An image state outside a dielectric in a pressing field

The image charge is 0.5, and its plane lies β = 1 behind the wall, so v = 0.125/(z + 1). In atomic units H = −½ d²/dz² + V on the continuum z > 0, with a hard wall at 0 and V = −v + 0.0001z. Enclose E, the second level.

Bounds are rounded outwards (lower ones down, upper ones up), and coefficients so as to lower each tangent and raise the parabola. Gaps and percentages come from the printed numbers.

Near 0, v ≈ 0.125 − 0.125z, and far out v ≈ 0.125/z − 0.125/z². Since V ≥ −0.125/z, the Coulomb level with one node, n = 2, gives E ≥ −0.125²/(2·2²) = −1/512. V is convex in 1/z, so it lies above its tangent at z = 23, 0.004382 − 0.1678/z. Hence E ≥ 0.004382 − 0.1678²/(2·2²) ≥ 0.000862. V is concave in z², so it lies below the parabola −0.002079 + 0.000001914z² that touches at z = 43. Its frequency is ω = √0.000003828, so E ≤ −0.002079 + 3.5ω ≤ 0.004769.

Some values, each from the unrounded v:
z | z·v | V | tangent | parabola
1 | 0.0625 | −0.0624 | −0.163 | −0.00208
3 | 0.0938 | −0.0310 | −0.0516 | −0.00206
9 | 0.113 | −0.0116 | −0.0143 | −0.00192
20 | 0.119 | −0.00395 | −0.00401 | −0.00131
30 | 0.121 | −0.00103 | −0.00121 | −3.56e-4
50 | 0.123 | 0.00255 | 0.00103 | 0.00271
90 | 0.124 | 0.00763 | 0.00252 | 0.0134
200 | 0.124 | 0.0194 | 0.00354 | 0.0745

Temple's E ≥ ⟨H⟩ − variance/(ρ − ⟨H⟩) needs a floor ρ under all but two levels. The tangent at z = 37, with n = 3, gives 0.007313 − 0.2555²/(2·3²) ≥ 0.003686. Counting nodes in a staircase below V gives ρ = 0.00588.

Lehmann's and Ritz's bounds from z (1 + αz)exp(−αz), with a geometric sequence of α chosen afresh in each row. The moments (uncertified) are Ritz's, and the variance is that of the mixture with the highest Temple bound. Gaps are relative to the last ⟨v⟩.
functions | first α | ratio | ⟨z⟩ | ⟨v⟩ | variance | lower | upper | gap/⟨v⟩ | seconds, given the α
2 | 0.089 | 1.5 | 36.0 | 0.00504 | 1.1e-6 | 0.00216 | 0.00250 | 0.067 | 0.01
3 | 0.055 | 1.5 | 35.6 | 0.00496 | 1.2e-6 | 0.00218 | 0.00248 | 0.059 | 0.01
4 | 0.1 | 1.5 | 34.6 | 0.00515 | 1.9e-7 | 0.002414 | 0.002465 | 0.010 | 0.02
6 | 0.1 | 1.3 | 34.9 | 0.00510 | 3.1e-7 | 0.002443 | 0.002460 | 0.0033 | 0.02
9 | 0.08 | 1.3 | 34.8 | 0.00509 | 2.0e-8 | 0.00245195 | 0.00245284 | 1.7e-4 | 0.02
13 | 0.1 | 1.2 | 34.8 | 0.00509 | 2.5e-10 | 0.002452573 | 0.002452609 | 7.1e-6 | 0.03
18 | 0.06 | 1.2 | 34.8 | 0.00509 | 1.4e-12 | 0.00245260444 | 0.00245260485 | 8.1e-8 | 0.04

So 0.00245260444 ≤ E ≤ 0.00245260485. Half of the variance comes from z < 1.9 with two functions, and from z < 2.9 with 18. Relative to ⟨v⟩, the earlier lower bounds fall short of the best upper one by 87% (Coulomb) and 31% (tangent).

Varying the pressing field:
the pressing field | tangent | parabola | lower | upper
0.000035 | −0.000785 | 0.001719 | −0.0000174 | −0.0000173
0.00007 | 0.000138 | 0.003458 | 0.0013707 | 0.0013708
0.0001 | 0.000862 | 0.004769 | 0.0024526 | 0.0024527
0.00014 | 0.001773 | 0.006358 | 0.0037925 | 0.0037927
0.00028 | 0.0046 | 0.01115 | 0.0079249 | 0.0079250